Certified correlations of the spin-½ Heisenberg ladder with decorated rungs

Each cell n ∈ ℤ has spins aₙ, bₙ and cₙ of length ½ (ħ = 1), and

H = Σₙ [aₙ·aₙ₊₁ + cₙ·cₙ₊₁ + aₙ·bₙ + bₙ·cₙ].

Bound the mean of O = bₙ·aₙ₊₁, averaged over n, in every ground state, and then other correlations.

Bounds are rounded outwards (lower ones down, upper ones up). Widths come from the printed bounds.

The spectrum of O runs from −0.75 to 0.25. A matrix-product state of bond dimension χ = 48 has energy at most U = −1.5378 per cell. A ground state of H is a trial state for H + tΣₙO, so if that operator's energy is at least L(t), then t⟨O⟩ ≥ L(t) − U.

For t = 1, that operator is the sum of the translates of

K = a₂·a₃ + c₁·c₂ + a₂·b₂ + b₂·c₂ + b₂·a₃.

The sectors of K begin at −1.75 for total spin ½, −0.835 for 3/2 and 1.25 for 5/2. So ⟨O⟩ ≥ (−1.75 + 1.5378)/1 ≥ −0.213.

Averaged over translations, any state's density matrix on the consecutive sites a₁, b₁, c₁, a₂, b₂, c₂, a₃, b₃, c₃, a₄, b₄ (written a₁…b₄) has equal marginals on its first and last eight spins. Minimizing the energy over all such matrices, at round values of t picked with hindsight from the optimization below, gives:

t | L(t) | ⟨O⟩
−10 | −3.952 | ≤ 0.242
−5 | −2.727 | ≤ 0.238
−2 | −2.018 | ≤ 0.241
0.5 | −1.498 | ≥ 0.079
1 | −1.429 | ≥ 0.108
2 | −2.075 | ≥ −0.269

With t optimized for each side, and shown rounded, the interval closes as follows. Each row rests on separate certificates, which are not printed. At infinite t, H drops out, which leaves a bound on O alone, such as an end of its spectrum. Widths are fractions of the operator's spectral range.

best cluster tried of each length, by L(0) | L(0) | best t (lower, upper) | ⟨O⟩ | width | time
c₁…a₃ | −1.928 | 1.104, −∞ | −0.201 to 0.25 | 45% | 0.04 s
a₁…c₂ | −1.928 | 1.107, −∞ | −0.201 to 0.25 | 45% | 0.05 s
a₁…a₃ | −1.769 | 0.947, −∞ | −0.070 to 0.25 | 32% | 0.06 s
c₁…a₄ | −1.641 | 0.943, −22 | 0.059 to 0.25 | 19% | 0.1 s
a₁…c₃ | −1.601 | 0.84, −7.3 | 0.098 to 0.247 | 15% | 0.2 s
a₁…a₄ | −1.591 | 0.90, −3.8 | 0.111 to 0.240 | 13% | 0.5 s
a₁…b₄ | −1.589 | 0.93, −3.42 | 0.113 to 0.237 | 12% | 2 s

Without any U, a₁…b₄ allows −0.75 to 0.25; with U = −0.99999 (χ = 1), −0.424 to 0.25; with U = −1.294 (χ = 2), −0.135 to 0.25; with U = −1.499 (χ = 4), 0.072 to 0.245; with U = −1.5278 (χ = 8), 0.102 to 0.240.

The same method bounds other means. The last two columns, from the density matrix that gives L(0) and from the trial state, are uncertified.

operator | spectral range | proved on a₁…b₄ | width | at L(0) | trial state
aₙ·aₙ₊₁ | 1 | −0.456 to −0.206 | 25% | −0.353 | −0.327
aₙ·bₙ | 1 | −0.615 to −0.237 | 38% | −0.441 | −0.442
cₙ·aₙ₊₁ | 1 | −0.307 to −0.055 | 25% | −0.183 | −0.173
aₙ·cₙ | 1 | 0.093 to 0.248 | 16% | 0.200 | 0.205
bₙ·aₙ₊₁ | 1 | 0.113 to 0.237 | 12% | 0.192 | 0.181
bₙ·bₙ₊₁ | 1 | −0.345 to −0.077 | 27% | −0.219 | −0.193
cₙ·aₙ₊₂ | 1 | 0.019 to 0.228 | 21% | 0.155 | 0.124
bₙ·aₙ₊₂ | 1 | −0.321 to −0.020 | 30% | −0.174 | −0.132
aₙ·aₙ₊₂ | 1 | 0.047 to 0.25 | 20% | 0.198 | 0.144